Raising a lower bound one Pauli string at a time: 6 electrons in 6 orbitals of dihydroxycarbene with its C–O3–H5 angle at 105°

Dihydroxycarbene (CH₂O₂, SMILES O[C]O, with its heavy atoms numbered from the left), with its C–O3–H5 angle set to 105°. Bond lengths in Å: C–O3 1.29; O3–H5 0.99. We keep 6 electrons in 6 localized RHF/def2-SVP orbitals, and freeze the other 18. Filled in the mean field: 1 = σ(C–O3), 2 = σ(O3–H5), 3 = p(O3). Empty: 4 = p(C), 5 = σ*(O3–H5), 6 = σ*(C–O3).

We keep only the states in which each of the orbital pairs (1, 6), (2, 5) and (3, 4) holds one up and one down electron. Each electron is then a qubit, which is 0 in the first orbital of its pair and 1 in the second. Qubits 1, 2 and 3 are the pairs' up electrons, and 4, 5 and 6 their down electrons. Leaving out states can only raise the energy, so a lower bound for these qubits is not one for the whole active space. In Pauli strings, with rounded coefficients in millihartree and without its constant or any very small terms, H is defined as the average of this sum and its image under the exchange of qubits 1 ↔ 4, 2 ↔ 5 and 3 ↔ 6:
468 X1 − 1494 Z1 − 299 X2 − 1027 Z2 + 272 X3 − 851 Z3 − 106 X1X2 − 17 X1Z2 + 2 Y1Y2 + 21 Z1X2 + 5 Z1Z2 + 116 X1X3 − 157 X1Z3 − 18 Y1Y3 − 36 Z1X3 + 33 Z1Z3 + 170 X1X4 − 76 X1Z4 + 30 Z1Z4 − 138 X1X5 − 19 X1Z5 + 29 Z1X5 + 9 Z1Z5 + 168 X1X6 − 199 X1Z6 − 37 Z1X6 + 65 Z1Z6 − 76 X2X3 + 83 X2Z3 − 12 Z2X3 + 14 Z2Z3 + 179 X2X5 + 64 X2Z5 + 24 Z2Z5 − 97 X2X6 + 103 X2Z6 − 20 Z2X6 + 26 Z2Z6 + 71 X3X6 − 167 X3Z6 + 111 Z3Z6

E₀ is the lowest eigenvalue of this H. Its energy is linear in the moments, the expectation values of Pauli strings. As H is real, we can take the state to be real, so that strings with an odd number of Y's have moment zero. We also average the state over the exchange, so that a string and its image have the same moment. Minimizing ⟨H⟩ over all values of the moments that meet a chosen set of necessary conditions is a semidefinite program, and gives a lower bound (the moment or sum-of-squares hierarchy, or bootstrap).

The conditions that we impose are:
- Box bounds: every moment is within ±1.
- The square O†O has ⟨O†O⟩ ≥ 0 for every real combination O of the operators in a chosen basis, so that their moment matrix ⟨A†B⟩ is positive semidefinite. The basis can hold 1 and any string on one or two qubits, times i if it has an odd number of Y's. Products follow from X² = Y² = Z² = 1, XY = iZ, YZ = iX and ZX = iY. A moment enters the program when it first appears in H or in a condition, so a larger basis can bring new unknowns. So we test a candidate on the known part of its matrix, leaving out the operators whose products with it are new moments.

This H is small enough to diagonalize, so we do that first. To make a trial state, we take the main kets of the exact lowest state, and optimize and round their amplitudes. This trial state, which we don't normalize, gives an upper bound. Its kets give the qubits in order, with Z = 1 on 0 and Z = −1 on 1.
ψ = 200|000000⟩ − 17|010010⟩ − 11|100100⟩ − 11|001001⟩ + 8|001000⟩ − 8|001100⟩ + 8|000001⟩ − 8|100001⟩ − 5|101000⟩ + 5|010100⟩ + 5|100010⟩ + 5|001010⟩ + 5|010001⟩ − 5|000101⟩ + 3|110000⟩ + 3|011000⟩ + 3|000110⟩ + 3|000011⟩ + 2|101001⟩ + 2|001101⟩ + |110110⟩
Its energy is U ≈ −3101.982, and its correlation energy, counted from its first ket, is 47. By the gap we mean U minus the lower bound, and by a gain or loss a rise or fall of the lower bound. We also use E₀ to judge our progress and decide when to stop.

We start with these operators in the basis:
Basis: 1, X1, iY1, Z1, X2, iY2, Z2, X3, iY3, Z3, X4, iY4, Z4, X5, iY5, Z5, X6, iY6, Z6
The bound is then −3113.71.

At each step we look for single operators or small groups that would rule out the current minimizer, and shortlist them, mainly by cheap estimates that use ψ. We try each candidate by solving again, and keep the one that raises the bound most per operator. Those that we show or work through are picked afterwards: the winner, and a sample that favours large gains and violations. Choices are made before rounding, and ties or very near ties are broken arbitrarily. Gains, losses and computed bounds follow from the rounded gaps, so a very small gain or loss shows as zero. Moments, matrix entries, weights and other diagnostics are each rounded from unrounded values, so they can disagree in the last digits, or show as zero when small. Numbers are computed in floating point unless they are called proved. Proved bounds are rounded outwards, and the windows between them come from the printed numbers, as do percentages. By the minimizer we mean the optimal moments, taken near their analytic centre if they aren't unique.

The dual solution is a certificate: it writes ⟨H⟩ as the bound plus nonnegative terms, such as weighted squares. A term's slack is its value in ψ, so the slacks add up to the gap and show where the bound, or ψ, falls short. In a tight certificate, an operator's square can therefore have a large weight only if the operator nearly annihilates ψ. A certificate's split into squares isn't unique, so squares that we quote in different places can come from different splits. If a square averages to −v at the minimizer, forcing it up to zero should raise the bound by about kv²/2, where k is its stiffness. A new operator often gains more than that, since it allows other squares too. One extra solve gives the stiffness of every square: 1/k = gᵀ(∇²Φ)⁻¹g, where g is the gradient of that average with respect to the independent moments, and Φ = −μ Σ log det is the interior-point solver's barrier, summed over the blocks and scalar inequalities, at the central path's point with μ = gap/200.

Step 1. The gap is 11.73. We try 30 candidates, and show 9.
Terms with most slack, taking at most one from each block: the square of Z3 + Z6 − 0.83 X3 − 2.77 + … with weight 55 has 5.1.
The off-diagonal moments that lower the minimizer's energy most, relative to ψ, are ⟨X3X6⟩ = −0.22 (−0.10 in ψ; coefficient 71 in ⟨H⟩, counting every term with this moment), ⟨X2X5⟩ = −0.192 (−0.164 in ψ; coefficient 179 in ⟨H⟩), ⟨X1⟩ = −0.014 (−0.006 in ψ; coefficient 468 in ⟨H⟩) and ⟨X1X4⟩ = −0.121 (−0.103 in ψ; coefficient 170 in ⟨H⟩).
add | lowest eigenvector of the enlarged matrix | eigenvalue −v | eigenvector's square in ψ | k | kv²/2 | gain
iZ1Y4 | 0.8 iY4 + 0.4 X4 − 0.4 iZ1Y4 + 0.1 X1 + … | −0.015 | 0.0023 | 31000 | 3.5 | 2.01
Z1Z6 | 0.5 Z6 + 0.5 Z1 − 0.5 Z1Z6 − 0.5 + … | −0.047 | 0.0066 | 4800 | 5.3 | 1.58
Z3X4 | 0.8 X4 + 0.5 iY4 − 0.3 Z3X4 − 0.1 iY3 + … | −0.011 | 0.0026 | 53000 | 3.2 | 1.78
Z3X4, iZ3Y4 | 0.5 iY4 − 0.5 iZ3Y4 + 0.5 X4 − 0.5 Z3X4 + … | −0.056 | 0.0009 | 3700 | 5.8 | 1.91
Z3Z4 | 0.5 Z3 + 0.5 Z4 − 0.5 Z3Z4 − 0.5 + … | −0.047 | 0.0066 | 4800 | 5.3 | 1.58
Z3Z5 | 0.5 Z3 + 0.5 Z5 − 0.5 Z3Z5 − 0.5 + … | −0.056 | 0.0024 | 1100 | 1.7 | 0.74
iX3Y6 | 0.6 Z3 + 0.6 Z6 + 0.3 iX3Y6 − 0.2 Z1 + … | −0.076 | 0.032 | 900 | 2.6 | 5.19
iY3X6 | 0.6 Z6 + 0.6 Z3 + 0.3 iY3X6 − 0.2 Z4 + … | −0.076 | 0.032 | 900 | 2.6 | 5.19
Z3Z6 | 0.5 Z3Z6 − 0.5 Z3 − 0.5 Z6 + 0.5 + … | −0.072 | 0.013 | 1600 | 4.1 | 4.02
We keep iX3Y6.

Step 2. The gap is 6.54. We try 30 candidates, and show 8.
Terms with most slack: the square of X4 − 0.97 Z3 + 0.95 X1 + 2.7 + … with weight 63 has 2.7.
(a) The minimizer has ⟨Z2Z5⟩ = 0.91 (0.99 in ψ), ⟨Z2⟩ = 0.977, ⟨X2X5⟩ = −0.19 and ⟨Y2Y5⟩ = 0.20. For O = iY2 + 0.5 X2 − 0.5 iY2Z5 + 0.2 X5,
⟨O†O⟩ = 1.54 − 2⟨Z2⟩ + 0.5⟨Z2Z5⟩ + 0.2⟨X2X5⟩ − 0.2⟨Y2Y5⟩ = 1.540 − 1.954 + 0.455 − 0.038 − 0.040 = −0.037, against 0.0050 in ψ.
Adding iY2Z5 would bring in 5 new moments, and give the enlarged matrix the lowest eigenvalue −0.027, whose eigenvector's square has stiffness 12000, which suggests a gain of 4.4. It gains 2.07.
(b) The minimizer has ⟨Z1Z2⟩ = 0.999 (0.971 in ψ). For O = Z4 − Z5 − 0.2 iY2X5,
⟨O†O⟩ = 2.04 − 2⟨Z1Z2⟩ − 0.4⟨Y2Y5⟩ = 2.040 − 1.998 − 0.080 = −0.038, against 0.030 in ψ.
Adding iY2X5 would bring in 5 new moments, and give eigenvalue −0.049 and stiffness 3000, so we expect 3.6. It gains 1.86.
Gains from other candidates: iX2Y5 → 1.86; X2Z5 → 1.98; Z2X5 → 1.96; iZ2Y5 → 2.07; Z2Z5 → 1.05; iY3X6 → 0.01.
We keep iY2Z5.

Step 3. The gap is 4.47. We try 29 candidates, and show 7.
Terms with most slack: the square of X4 − 0.97 Z3 + 0.94 X1 + 2.39 + … with weight 71 has 2.4.
Off the diagonal, the energy is lowered most by ⟨X1X6⟩ = −0.089 (−0.070 in ψ; coefficient 168 in ⟨H⟩), ⟨X1X4⟩ = −0.117 (−0.103 in ψ; coefficient 170 in ⟨H⟩) and ⟨X3⟩ = 0.065 (0.073 in ψ; coefficient 272 in ⟨H⟩).
The minimizer has ⟨Z1Z4⟩ = 0.937 (0.99 in ψ), ⟨Z1⟩ = 0.984 and ⟨Y1Y4⟩ = 0.13. For O = iY1 + 0.5 X1 − 0.5 iY1Z4 − 0.1 iY4,
⟨O†O⟩ = 1.51 − 2⟨Z1⟩ − 0.2⟨Y1Y4⟩ + 0.5⟨Z1Z4⟩ = 1.5100 − 1.9680 − 0.0260 + 0.4685 = −0.0155, against 0.0054 in ψ.
Adding iY1Z4 would bring in 6 new moments, and give eigenvalue −0.014 and stiffness 34000, so we expect 3.3. It gains 1.43.
Other candidates:
add | eigenvector | −v | in ψ | k | kv²/2 | gain
X1X4 | 0.4 Z1 + 0.4 Z4 − 0.09 X1X4 − 0.8 + … | −0.0090 | 0.0052 | 43000 | 1.7 | 0.69
X1Z4 | 0.8 X1 + 0.5 iY1 − 0.4 X1Z4 − 0.1 iY4 + … | −0.013 | 0.0026 | 40000 | 3.4 | 1.27
X1Z4, iY1Z4 | 0.5 iY1 − 0.5 iY1Z4 + 0.5 X1 − 0.5 X1Z4 + … | −0.047 | 0.0003 | 4000 | 4.4 | 1.44
iZ1Y4 | 0.8 iY4 + 0.5 X4 − 0.4 iZ1Y4 + 0.1 X1 + … | −0.014 | 0.0019 | 34000 | 3.3 | 1.43
Z1Z4 | 0.5 Z1 + 0.5 Z4 − 0.5 Z1Z4 − 0.5 | −0.031 | 0.012 | 8700 | 4.2 | 0.82
iZ3Y4 | 0.8 iY4 + 0.4 X4 − 0.3 iZ3Y4 + 0.2 Z3 + … | −0.0091 | 0.0022 | 45000 | 1.9 | 1.11
We keep iY1Z4. The new certificate has iY1Z4 in the square of X4 + 0.96 iY4 − 0.14 iY1Z4 + 0.3 + …, with weight 562.

Step 4. The gap is 3.04. We try 29 candidates, and show 13.
Terms with most slack: the square of X4 + 0.87 iY4 − 0.81 Z3 + 1.63 + … with weight 137 has 1.8.
The minimizer has ⟨Z1Z5⟩ = 0.9358 (0.97 in ψ), ⟨Z1⟩ = 0.9859, ⟨Z2⟩ = 0.9808 and ⟨X1X6⟩ = −0.085. For O = Z4 + 0.76 Z2 + 0.1 iX3Y4 − 1.72,
⟨O†O⟩ = 4.546 + 1.52⟨Z1Z5⟩ + 0.2⟨X1X6⟩ − 3.44⟨Z1⟩ − 2.6144⟨Z2⟩ = 4.5460 + 1.4224 − 0.0170 − 3.3915 − 2.5642 = −0.0043, against 0.044 in ψ.
Adding iX3Y4 would bring in 4 new moments, and give eigenvalue −0.0089 and stiffness 13000, so we expect 0.51. It gains 0.95.
Gains from other candidates: Z1Z2 → 0.11; iZ1Y3 and iY3Z4 → 0.58; X1Z5 → 0.16; Z1X5 → 0.16; iZ1Y5 → 0.18; Z1Z5 → 0.17; iY1Z6 → 0.67; Z2Z4 → 0.17; iY3X4 → 0.85; iZ3Y4 → 0.70; iZ3Y6 → 0.48; Z3Z6 → 0.52.
We keep iX3Y4.

Step 5. The gap is 2.091. We try 29 candidates, and show 10.
Terms with most slack: the square of X4 + 0.9 iY4 − 0.71 Z3 + 1.4 + … with weight 183 has 1.1.
The minimizer has ⟨Z1Z5⟩ = 0.940 (0.973 in ψ), ⟨Z1⟩ = 0.987 and ⟨Z2⟩ = 0.981. For O = Z2 + Z4 − Z2Z4 − 1,
⟨O†O⟩ = 4 + 4⟨Z1Z5⟩ − 4⟨Z1⟩ − 4⟨Z2⟩ = 4.000 + 3.760 − 3.948 − 3.924 = −0.112, against 0.010 in ψ.
Adding Z2Z4 would bring in 10 new moments, and give eigenvalue −0.027 and stiffness 2600, so we expect 0.95. It gains 0.154.
Other candidates:
add | eigenvector | −v | in ψ | k | kv²/2 | gain
X1Z5 | 0.8 X1 + 0.5 iY1 − 0.3 X1Z5 + 0.1 iY2Z5 + … | −0.0061 | 0.0024 | 30000 | 0.56 | 0.147
X1Z5, iY1Z5 | 0.5 iY1 − 0.5 iY1Z5 + 0.5 X1 − 0.5 X1Z5 + … | −0.030 | 0.0001 | 2500 | 1.1 | 0.172
Z1X5, iZ1Y5 | 0.5 iY5 − 0.5 iZ1Y5 + 0.5 X5 − 0.5 Z1X5 + … | −0.030 | 0.0001 | 2500 | 1.1 | 0.171
Z1Z5 | 0.5 Z1 + 0.5 Z5 − 0.5 Z1Z5 − 0.5 | −0.027 | 0.0025 | 2600 | 0.95 | 0.154
Z3X6, iZ3Y6 | 0.5 iY6 − 0.5 iZ3Y6 + 0.5 X6 − 0.5 Z3X6 + … | −0.010 | 0.0007 | 13000 | 0.65 | 0.343
iZ3Y6 | 0.8 iY6 + 0.5 X6 − 0.3 iZ3Y6 + 0.2 X3 + … | −0.0026 | 0.0014 | 69000 | 0.23 | 0.255
Z3Z6 | 0.5 Z3 − 0.5 Z3Z6 + 0.5 Z6 − 0.5 + … | −0.010 | 0.0010 | 14000 | 0.70 | 0.320
iZ4Y5 | 0.8 iY5 + 0.5 X5 − 0.3 iZ4Y5 − 0.09 X1 + … | −0.0045 | 0.0019 | 29000 | 0.29 | 0.120
Z4Z5 | 0.5 Z4 + 0.5 Z5 − 0.5 Z4Z5 − 0.5 + … | −0.020 | 0.0010 | 2500 | 0.50 | 0.111
We keep Z3Z6. To see why Z3Z6 and Z3 go together, note that Z3Z6|000000⟩ = Z3|000000⟩. So this ket of ψ is annihilated by Z3Z6 − Z3. Its square averages to 0.031 in ψ, against 1.0 for Z3Z6 alone. The new certificate has Z3Z6 in the square of iY3 + X3 − 0.88 Z3 + 0.57 Z3Z6 + 0.93 + …, with weight 22.

Step 6. The gap is 1.771. We try 29 candidates, and show 9.
add | eigenvector | −v | in ψ | k | kv²/2 | gain
iX1Y4 | 0.4 Z4 + 0.3 Z3Z6 + 0.06 iX1Y4 − 0.8 + … | −0.0021 | 0.0038 | 33000 | 0.073 | 0.162
Z1Z5 | 0.5 Z1 + 0.5 Z5 − 0.5 Z1Z5 − 0.5 | −0.012 | 0.0025 | 300 | 0.022 | 0.016
Z2Z4 | 0.5 Z2 + 0.5 Z4 − 0.5 Z2Z4 − 0.5 | −0.012 | 0.0025 | 300 | 0.022 | 0.016
Z3X4, iZ3Y4 | 0.5 iY4 − 0.5 iZ3Y4 + 0.5 X4 − 0.5 Z3X4 + … | −0.0091 | 0.00022 | 5800 | 0.24 | 0.211
iZ3Y4 | 0.7 iY4 + 0.5 X4 − 0.2 iZ3Y4 − 0.2 + … | −0.0021 | 0.0011 | 68000 | 0.15 | 0.210
Z3Z4 | 0.5 Z3Z4 − 0.5 Z4 − 0.5 Z3 + 0.4 + … | −0.012 | 0.0015 | 3000 | 0.22 | 0.189
iX3Y5 | 0.5 Z3 + 0.5 Z5 − 0.06 iX3Y5 − 0.5 + … | −0.0025 | 0.0048 | 16000 | 0.050 | 0.174
iZ3Y5 | 0.7 iY5 + 0.5 X5 − 0.2 iZ3Y5 + 0.2 + … | −0.0027 | 0.0021 | 19000 | 0.069 | 0.084
Z3Z5 | 0.5 Z3Z5 − 0.5 Z5 − 0.5 Z3 + 0.5 + … | −0.010 | 0.0032 | 890 | 0.045 | 0.038
We keep iZ3Y4.

Step 7. The gap is 1.561. We try 29 candidates, and show 7.
add | eigenvector | −v | in ψ | k | kv²/2 | gain
X1Z5, iY1Z5 | 0.5 iY1 − 0.5 iY1Z5 + 0.5 X1 − 0.5 X1Z5 + … | −0.023 | 0.0001 | 940 | 0.25 | 0.120
Z1Z5 | 0.5 Z1 + 0.5 Z5 − 0.5 Z1Z5 − 0.5 | −0.021 | 0.0025 | 940 | 0.21 | 0.099
iY2Z4 | 0.8 iY2 + 0.5 X2 − 0.3 iY2Z4 + 0.1 X5 + … | −0.0055 | 0.0019 | 9600 | 0.15 | 0.115
Z2Z4 | 0.5 Z2 + 0.5 Z4 − 0.5 Z2Z4 − 0.5 | −0.021 | 0.0025 | 940 | 0.21 | 0.099
iX2Y5 | 0.3 Z2 + 0.2 Z5 + 0.1 iX2Y5 − 0.9 + … | −0.0046 | 0.0044 | 36000 | 0.38 | 0.262
iY2X5 | 0.3 Z5 + 0.2 Z2 + 0.1 iY2X5 − 0.9 + … | −0.0046 | 0.0044 | 36000 | 0.38 | 0.264
iZ3Y5 | 0.7 iY5 + 0.5 X5 − 0.3 iZ3Y5 − 0.2 Z5 + … | −0.0035 | 0.0020 | 38000 | 0.23 | 0.219
We keep iY2X5.

With 7 operators added, the bound is −3103.279 and the gap is 1.297. We stop here, because little is left to gain in this way.

Putting every allowed operator into the basis would leave a gap of 0.947.

The sum-of-squares certificate for the conditions that we chose, rounded to rational numbers and verified in exact arithmetic, proves E₀ ≥ −3103.279. These are some of its main squares:
weight | operator | slack
639 | iY4 + 0.99 X4 + 0.14 X3 + 0.28 + … | 0.42
445 | X5 + 0.95 iY5 + 0.19 X2 − 0.33 + … | 0.40
103 | iY3 + 0.99 X3 − 0.33 iY1 + 0.52 + … | 0.12
91 | iY6 + 0.99 X6 − 0.56 Z3 + 0.65 + … | 0.14
43 | iY1 + 0.9 X1 − 0.54 Z3 + 0.63 + … | 0.04
25 | X2 + 0.83 iY2 + 0.18 iY2Z5 − 0.16 + … | 0.03
Note that iY4|000000⟩ = −X4|000000⟩. So this ket of ψ is annihilated by iY4 + X4. Its square averages to 0.024 in ψ, against 1.0 for iY4 alone.
Note that X5|000000⟩ = −iY5|000000⟩. So this ket of ψ is annihilated by X5 + iY5. Its square averages to 0.035 in ψ, against 1.0 for X5 alone.
Note that iY3|000000⟩ = −X3|000000⟩. So this ket of ψ is annihilated by iY3 + X3. Its square averages to 0.031 in ψ, against 1.0 for iY3 alone.

With the trial state, we have proved −3103.279 ≤ E₀ ≤ −3101.981, a window of 1.298, or 2.8% of ψ's correlation energy. Our earlier diagonalization gave E₀ ≈ −3102.928, so the lower bound is off by 0.351 and the upper by 0.947.